BC₃²²⁺ as a chain with a short middle bond: a two-sided bound from Temple's inequality, with the next level bounded by Sturmians

An electron moves around these fixed nuclei, with positions (x, y, z) in bohr:
  1: charge 5 at (0, 0, −0.322)
  2: charge 6 at (0, 0, −0.114)
  3: charge 6 at (0, 0, 0.046)
  4: charge 6 at (0, 0, 0.254)
E is the ground-state energy. In atomic units, without the constant repulsion between the nuclei, H = −∇²/2 + V, where V is the sum over the nuclei of −(charge)/(distance from the nucleus). Write Δ for ∇².
A variational calculation with many Gaussians gives E ≈ −92.89 (computed). It guides the search, but the proof does not rely on it. The task is to bound E from both sides, without a basis set. Proved bounds are rounded outwards at each step, and the window comes from the printed bounds.

Let E₁ be the next level among states that are even in x and y, as the lowest one is. On these states (H − E)(H − E₁) ≥ 0, as no level lies between. For a trial state with mean ⟨H⟩ < E₁ and variance σ² = ⟨H²⟩ − ⟨H⟩², that gives
  ⟨H⟩ − σ²/(E₁ − ⟨H⟩) ≤ E ≤ ⟨H⟩ (Temple's inequality).
E₁ may be replaced by a proved lower bound that is still above ⟨H⟩, but not by a variational estimate, which is too high. So first bound E₁ from below.

Let T = (k² − ∇²)/2. By the Birman–Schwinger principle, H has as many levels below −k²/2 as −kT⁻¹V has eigenvalues above k. For one nucleus of charge Z, that operator's eigenvalues are Z/n, and its eigenfunctions are the Sturmians of shell n, which are hydrogen-like orbitals that all have the exponent k. Keep the shells n ≤ N on each nucleus, and raise its other eigenvalues to Z/(N + 1). In the inner product ⟨f|T|g⟩, that gives
  −kT⁻¹V ≤ C + F,
where the number C is the sum of Z/(N + 1) over the nuclei, and F is the sum of Z(1/n − 1/(N + 1)) times the projection on each shell that is kept. F has finite rank, so its eigenvalues are those of a small matrix of the Sturmians' overlaps. These are polynomials times exponentials, such as (1 + kR) exp(−kR) for two 1s Sturmians a distance R apart. If C plus F's second largest eigenvalue on these states is at most k, then E₁ ≥ −k²/2. Here are the smallest such k, rounded up, as shells are added:
  N | size of the matrix | C | k | F's two largest eigenvalues | −k²/2, rounded down
  1 | 4 | 11.500 | 14.6 | 4.256, 3.042 | −107
  2 | 12 | 7.667 | 12.5 | 6.954, 4.818 | −79
  3 | 28 | 5.750 | 11.9 | 8.800, 6.038 | −71
At k = 11.9, the condition was verified in interval arithmetic, which proves E₁ ≥ −71.

Terms that are alike share a coefficient, and are written as sums:
  Σ is over all the nuclei
  Σ_B is over nucleus 2
  Σ_C is over nucleus 3
  Σ_D is over nucleus 4
  Σ_K is over the pair (2, 3), 0.16 apart
  Σ_L is over the pair (1, 2), 0.21 apart
  Σ_M is over the pair (3, 4), 0.21 apart
Inside a sum, a is the electron's distance from the first nucleus and b from the second. So |∇a| = 1 and Δa = 2/a, and c = ∇a·∇b is the cosine of the angle between the directions to the two nuclei. Also r² = x² + y² + z².

Now take ψ = P, with P a combination of Slater-like functions, so that Hψ = VP − ΔP/2. The variance is the mean square of Hψ/ψ − ⟨H⟩, the deviation of the local energy. The tables of regions show where that is large, but do not steer the search. Each round scans a fixed list of functions, with exponents and constants sized from the variational calculation, skipping any that are nearly combinations of those in use. Of the candidates that do not raise ⟨H⟩ too far, it keeps the one that gives the least σ². The others shown are sampled afterwards, favouring a low σ² or ⟨H⟩ but leaving out near-ties with the one kept. These rounds are only computed, and the last state is then treated rigorously.

Using the computed E, draw an exponent at random near 0.9√(−2E), and round it. Start with equal orbitals on all the nuclei, P = Σ(exp(−13a)).
Then ⟨H⟩ ≈ −81.9 and σ² ≈ 4100. Temple's correction is about 4100/11 ≈ 370.

Round 1. The variance comes from these regions:
  region | probability | share of σ² | mean deviation there
  within 0.05 of nucleus 1 | 3% | 34% | 170
  within 0.05 of nucleus 2 | 3% | 14% | 70
  within 0.05 of nucleus 3 | 3% | 13% | 70
  within 0.05 of nucleus 4 | 3% | 24% | 140
  in between | 87% | 15% | −14
  over 0.3 from every nucleus | 1% | under 0.5% | −21
Some of the candidates have these Laplacians:
  f = Σ_B(a exp(−13a)), Δf = Σ_B((2/a − 52 + 169a) exp(−13a)).
  f = exp(−13√(0.02 + r²)), Δf = (169r²/(0.02 + r²) + 13r²/((0.02 + r²)√(0.02 + r²)) − 39/√(0.02 + r²)) exp(−13√(0.02 + r²)).
  f = exp(−20√(0.02 + r²)), Δf = (400r²/(0.02 + r²) + 20r²/((0.02 + r²)√(0.02 + r²)) − 60/√(0.02 + r²)) exp(−20√(0.02 + r²)).
  f = exp(−13√(0.05 + r²)), Δf = (169r²/(0.05 + r²) + 13r²/((0.05 + r²)√(0.05 + r²)) − 39/√(0.05 + r²)) exp(−13√(0.05 + r²)).
With the coefficients that minimize σ² for each of the 90 candidates, the results include:
  function | its coefficient | ⟨H⟩ | σ²
  Σ_B(a exp(−13a)) | 14 | −88.36 | 1380
  exp(−13√(0.02 + r²)) | 13 | −91.62 | 445
  exp(−20√(0.02 + r²)) | 29 | −86.95 | 1340
  exp(−13√(0.05 + r²)) | 30 | −91.67 | 349
Keep exp(−13√(0.05 + r²)). Rounded, P = Σ(exp(−13a)) + 30 exp(−13√(0.05 + r²)).
Then ⟨H⟩ ≈ −91.7 and σ² ≈ 350. Temple's correction is about 350/21 ≈ 17.

Round 2. The variance comes from these regions:
  region | probability | share of σ² | mean deviation there
  within 0.05 of nucleus 1 | under 0.5% | 33% | 110
  within 0.05 of nucleus 2 | 2% | 9% | −36
  within 0.05 of nucleus 3 | 3% | 18% | −36
  within 0.05 of nucleus 4 | 1% | 11% | 43
  in between | 91% | 29% | 1
  over 0.3 from every nucleus | 3% | under 0.5% | 3.6
Some of the candidates have these Laplacians:
  f = Σ_K(exp(−10a − 10b)), Δf = Σ_K((−20/a − 20/b + 200 + 200c) exp(−10a − 10b)).
  f = Σ_M((b² − a²) exp(−40b)), Δf = Σ_M((80a²/b − 240b − 1600a² + 160ac + 1600b²) exp(−40b)).
  f = Σ_K(b² exp(−13a)), Δf = Σ_K((6 − 26b²/a + 169b² − 52bc) exp(−13a)).
  f = Σ_L((a − b) exp(−13a)), Δf = Σ_L((2/a − 2/b − 52 + 26b/a + 169a − 169b + 26c) exp(−13a)).
With the coefficients that minimize σ² for each of the 89 candidates, the results include:
  function | its coefficient | ⟨H⟩ | σ²
  Σ_K(exp(−10a − 10b)) | 5.1 | −91.95 | 212
  Σ_M((b² − a²) exp(−40b)) | 4.1 | −91.75 | 310
  Σ_K(b² exp(−13a)) | 23 | −91.63 | 278
  Σ_L((a − b) exp(−13a)) | 2.8 | −92.23 | 181
Keep Σ_L((a − b) exp(−13a)). Rounded, P = Σ(exp(−13a)) + 20 exp(−13√(0.05 + r²)) + 3 Σ_L((a − b) exp(−13a)).
Then ⟨H⟩ ≈ −92.3 and σ² ≈ 190. Temple's correction is about 190/21 ≈ 9.0.

Round 3. The variance comes from these regions:
  region | probability | share of σ² | mean deviation there
  within 0.05 of nucleus 1 | under 0.5% | 2% | 11
  within 0.05 of nucleus 2 | 3% | 5% | −15
  within 0.05 of nucleus 3 | 3% | 7% | −19
  within 0.05 of nucleus 4 | 1% | 55% | 70
  in between | 90% | 31% | within ±0.5
  over 0.3 from every nucleus | 3% | under 0.5% | 2.8
Some of the candidates have these Laplacians:
  f = Σ_M(a exp(−13b)), Δf = Σ_M((2/a − 26a/b + 169a − 26c) exp(−13b)).
  f = Σ_M(exp(−6.5a − 6.5b)/(a + b)), Δf = Σ_M((−13/(a(a + b)) − 13/(b(a + b)) + 84.5(1 + c)/(a + b) − 2/(a(a + b)²) − 2/(b(a + b)²) + 26(1 + c)/(a + b)² + 4(1 + c)/(a + b)³) exp(−6.5a − 6.5b)).
  f = Σ_L(exp(−6.5a − 6.5b)), Δf = Σ_L((−13/a − 13/b + 84.5(1 + c)) exp(−6.5a − 6.5b)).
  f = Σ_M((b² − a²) exp(−20b)), Δf = Σ_M((40a²/b − 120b − 400a² + 80ac + 400b²) exp(−20b)).
  f = Σ_B(a² exp(−40a)), Δf = Σ_B((6 − 240a + 1600a²) exp(−40a)).
With the coefficients that minimize σ² for each of the 88 candidates, the results include:
  function | its coefficient | ⟨H⟩ | σ²
  Σ_M(a exp(−13b)) | −2.8 | −92.42 | 80.2
  Σ_M(exp(−6.5a − 6.5b)/(a + b)) | 0.060 | −92.22 | 178
  Σ_L(exp(−6.5a − 6.5b)) | 0.78 | −92.28 | 174
  Σ_M((b² − a²) exp(−20b)) | 8.9 | −92.57 | 68.7
  Σ_B(a² exp(−40a)) | 70 | −92.29 | 177
Keep Σ_M((b² − a²) exp(−20b)). Rounded, P = Σ(exp(−13a)) + 17 exp(−13√(0.05 + r²)) + 3 Σ_L((a − b) exp(−13a)) + 9 Σ_M((b² − a²) exp(−20b)).
Then ⟨H⟩ ≈ −92.6 and σ² ≈ 69. Temple's correction is about 69/22 ≈ 3.1.

Round 4. The variance comes from these regions:
  region | probability | share of σ² | mean deviation there
  within 0.05 of nucleus 1 | under 0.5% | 7% | 16
  within 0.05 of nucleus 2 | 3% | 15% | −7
  within 0.05 of nucleus 3 | 3% | 8% | −12
  within 0.05 of nucleus 4 | 1% | 10% | 18
  in between | 90% | 60% | within ±0.5
  over 0.3 from every nucleus | 3% | under 0.5% | 2.6
Some of the candidates have these Laplacians:
  f = Σ_K(a² exp(−13b)), Δf = Σ_K((6 − 26a²/b + 169a² − 52ac) exp(−13b)).
  f = z² exp(−13√(0.02 + r²))/(0.02 + r²), Δf = (2/(0.02 + r²) − 91z²/((0.02 + r²)√(0.02 + r²)) − 14z²/(0.02 + r²)² + 169r²z²/(0.02 + r²)² + 65r²z²/((0.02 + r²)²√(0.02 + r²)) + 8r²z²/(0.02 + r²)³) exp(−13√(0.02 + r²)).
  f = Σ_C(a³ exp(−13a)), Δf = Σ_C((12a − 104a² + 169a³) exp(−13a)).
  f = Σ_B(exp(−40a)), Δf = Σ_B((1600 − 80/a) exp(−40a)).
  f = Σ_B(a² exp(−20a)), Δf = Σ_B((6 − 120a + 400a²) exp(−20a)).
With the coefficients that minimize σ² for each of the 87 candidates, the results include:
  function | its coefficient | ⟨H⟩ | σ²
  Σ_K(exp(−10a − 10b)) | 1.2 | −92.66 | 51.4
  Σ_K(a² exp(−13b)) | no gain (meaning under about 1%)
  z² exp(−13√(0.02 + r²))/(0.02 + r²) | 2.1 | −92.60 | 54.8
  Σ_C(a³ exp(−13a)) | −13 | −92.61 | 68.0
  exp(−13√(0.02 + r²)) | 2.9 | −92.69 | 57.1
  Σ_B(exp(−40a)) | −0.071 | −92.61 | 58.9
  Σ_B(a² exp(−20a)) | no gain
Keep Σ_K(exp(−10a − 10b)). Rounded, P = Σ(exp(−13a)) + 20 exp(−13√(0.05 + r²)) + 3 Σ_L((a − b) exp(−13a)) + 9 Σ_M((b² − a²) exp(−20b)) + 1.2 Σ_K(exp(−10a − 10b)).
Then ⟨H⟩ ≈ −92.6 and σ² ≈ 52. Temple's correction is about 52/22 ≈ 2.4.

Round 5. The variance comes from these regions:
  region | probability | share of σ² | mean deviation there
  within 0.05 of nucleus 1 | under 0.5% | 6% | 9
  within 0.05 of nucleus 2 | 3% | 15% | −3
  within 0.05 of nucleus 3 | 3% | 7% | −9
  within 0.05 of nucleus 4 | 1% | 7% | 9
  in between | 90% | 64% | within ±0.5
  over 0.3 from every nucleus | 3% | 1% | 2.6
Some of the candidates have these Laplacians:
  f = z exp(−13√(0.02 + r²))/(0.02 + r²), Δf = (−65z/((0.02 + r²)√(0.02 + r²)) − 10z/(0.02 + r²)² + 169r²z/(0.02 + r²)² + 65r²z/((0.02 + r²)²√(0.02 + r²)) + 8r²z/(0.02 + r²)³) exp(−13√(0.02 + r²)).
  f = z² exp(−20√(0.02 + r²)), Δf = (2 + 400r²z²/(0.02 + r²) + 20r²z²/((0.02 + r²)√(0.02 + r²)) − 140z²/√(0.02 + r²)) exp(−20√(0.02 + r²)).
  f = Σ_M((a² − b²) exp(−40a)), Δf = Σ_M((−240a + 80b²/a + 1600a² − 1600b² + 160bc) exp(−40a)).
  f = Σ_K((a + b) exp(−6.5a − 6.5b)), Δf = Σ_K((2/a − 13(a + b)/a + 2/b − 13(a + b)/b − 26(1 + c) + 84.5(1 + c)(a + b)) exp(−6.5a − 6.5b)).
  f = Σ_K((b − a) exp(−13b)), Δf = Σ_K((−2/a + 2/b − 52 + 26a/b − 169a + 169b + 26c) exp(−13b)).
With the coefficients that minimize σ² for each of the 86 candidates, the results include:
  function | its coefficient | ⟨H⟩ | σ²
  z exp(−13√(0.02 + r²))/(0.02 + r²) | no gain
  Σ_L(exp(−6.5a − 6.5b)) | 0.47 | −92.70 | 49.3
  z² exp(−20√(0.02 + r²)) | 450 | −92.80 | 21.5
  Σ_M((a² − b²) exp(−40a)) | no gain
  Σ_K((a + b) exp(−6.5a − 6.5b)) | 15 | −92.60 | 35.8
  Σ_K((b − a) exp(−13b)) | −0.58 | −92.62 | 48.6
Keep z² exp(−20√(0.02 + r²)). Rounded, P = Σ(exp(−13a)) + 21 exp(−13√(0.05 + r²)) + 2.7 Σ_L((a − b) exp(−13a)) + 7 Σ_M((b² − a²) exp(−20b)) + 2 Σ_K(exp(−10a − 10b)) + 500z² exp(−20√(0.02 + r²)).
Then ⟨H⟩ ≈ −92.8 and σ² ≈ 22. Temple's correction is about 22/22 ≈ 1.0.

Round 6. The variance comes from these regions:
  region | probability | share of σ² | mean deviation there
  within 0.05 of nucleus 1 | under 0.5% | 6% | 12
  within 0.05 of nucleus 2 | 3% | 17% | 3
  within 0.05 of nucleus 3 | 3% | 18% | −10
  within 0.05 of nucleus 4 | 1% | 7% | 8
  in between | 90% | 52% | 0.2
  over 0.3 from every nucleus | 3% | under 0.5% | 0.8
Some of the candidates have these Laplacians:
  f = Σ_K(exp(−20a − 20b)), Δf = Σ_K((−40/a − 40/b + 800 + 800c) exp(−20a − 20b)).
  f = Σ_D(a² exp(−20a)), Δf = Σ_D((6 − 120a + 400a²) exp(−20a)).
  f = Σ_L(b² exp(−13a)), Δf = Σ_L((6 − 26b²/a + 169b² − 52bc) exp(−13a)).
  f = Σ_C(a exp(−13a)), Δf = Σ_C((2/a − 52 + 169a) exp(−13a)).
  f = Σ_L(exp(−20a − 20b)), Δf = Σ_L((−40/a − 40/b + 800 + 800c) exp(−20a − 20b)).
With the coefficients that minimize σ² for each of the 85 candidates, the results include:
  function | its coefficient | ⟨H⟩ | σ²
  Σ_K(exp(−20a − 20b)) | −3.5 | −92.84 | 14.3
  Σ_D(a² exp(−20a)) | no gain
  Σ_L(b² exp(−13a)) | 1.5 | −92.81 | 20.9
  Σ_C(a exp(−13a)) | −1.6 | −92.81 | 19.7
  Σ_L(exp(−20a − 20b)) | −1.1 | −92.80 | 21.1
  exp(−20√(0.02 + r²)) | 4.0 | −92.83 | 15.8
Keep Σ_K(exp(−20a − 20b)). Rounded, P = Σ(exp(−13a)) + 20 exp(−13√(0.05 + r²)) + 2.7 Σ_L((a − b) exp(−13a)) + 7 Σ_M((b² − a²) exp(−20b)) + 3.2 Σ_K(exp(−10a − 10b)) + 500z² exp(−20√(0.02 + r²)) − 3.5 Σ_K(exp(−20a − 20b)).
Then ⟨H⟩ ≈ −92.84 and σ² ≈ 15. Temple's correction is about 15/22 ≈ 0.68.

Round 7. The variance comes from these regions:
  region | probability | share of σ² | mean deviation there
  within 0.05 of nucleus 1 | under 0.5% | 8% | 12
  within 0.05 of nucleus 2 | 3% | 9% | 4
  within 0.05 of nucleus 3 | 4% | 17% | −8
  within 0.05 of nucleus 4 | 1% | 11% | 9
  in between | 90% | 55% | 0.1
  over 0.3 from every nucleus | 2% | under 0.5% | within ±0.05
Some of the candidates have these Laplacians:
  f = Σ_D(a³ exp(−13a)), Δf = Σ_D((12a − 104a² + 169a³) exp(−13a)).
  f = Σ_K(ab exp(−10a − 10b)), Δf = Σ_K((2a/b + 2b/a − 20a(2 + c) − 20b(2 + c) + 2c + 200ab(1 + c)) exp(−10a − 10b)).
  f = Σ_L(a² exp(−13b)), Δf = Σ_L((6 − 26a²/b + 169a² − 52ac) exp(−13b)).
With the coefficients that minimize σ² for each of the 84 candidates, the results include:
  function | its coefficient | ⟨H⟩ | σ²
  Σ_D(a³ exp(−13a)) | no gain
  Σ_M((b² − a²) exp(−40b)) | no gain
  Σ_K(ab exp(−10a − 10b)) | no gain
  Σ_L(a² exp(−13b)) | −3.9 | −92.852 | 9.20
  Σ_B(a exp(−13a)) | 1.5 | −92.861 | 11.4
Keep Σ_L(a² exp(−13b)). Rounded, P = Σ(exp(−13a)) + 21 exp(−13√(0.05 + r²)) + 2.7 Σ_L((a − b) exp(−13a)) + 7 Σ_M((b² − a²) exp(−20b)) + 3.4 Σ_K(exp(−10a − 10b)) + 450z² exp(−20√(0.02 + r²)) − 3 Σ_K(exp(−20a − 20b)) − 4 Σ_L(a² exp(−13b)).
Then ⟨H⟩ ≈ −92.85 and σ² ≈ 9.3. Temple's correction is about 9.3/22 ≈ 0.42.
One more round still finds a gain, but only seven rounds were planned, so stop here.

For the last state kept, integration with interval arithmetic on boxes, with separate bounds at the nuclei and far away, gives −92.868 ≤ ⟨H⟩ ≤ −92.834 and σ² ≤ 9.40. Temple's correction is at most 9.40/21.8 ≤ 0.432, which proves −93.300 ≤ E ≤ −92.834, a window of 0.47.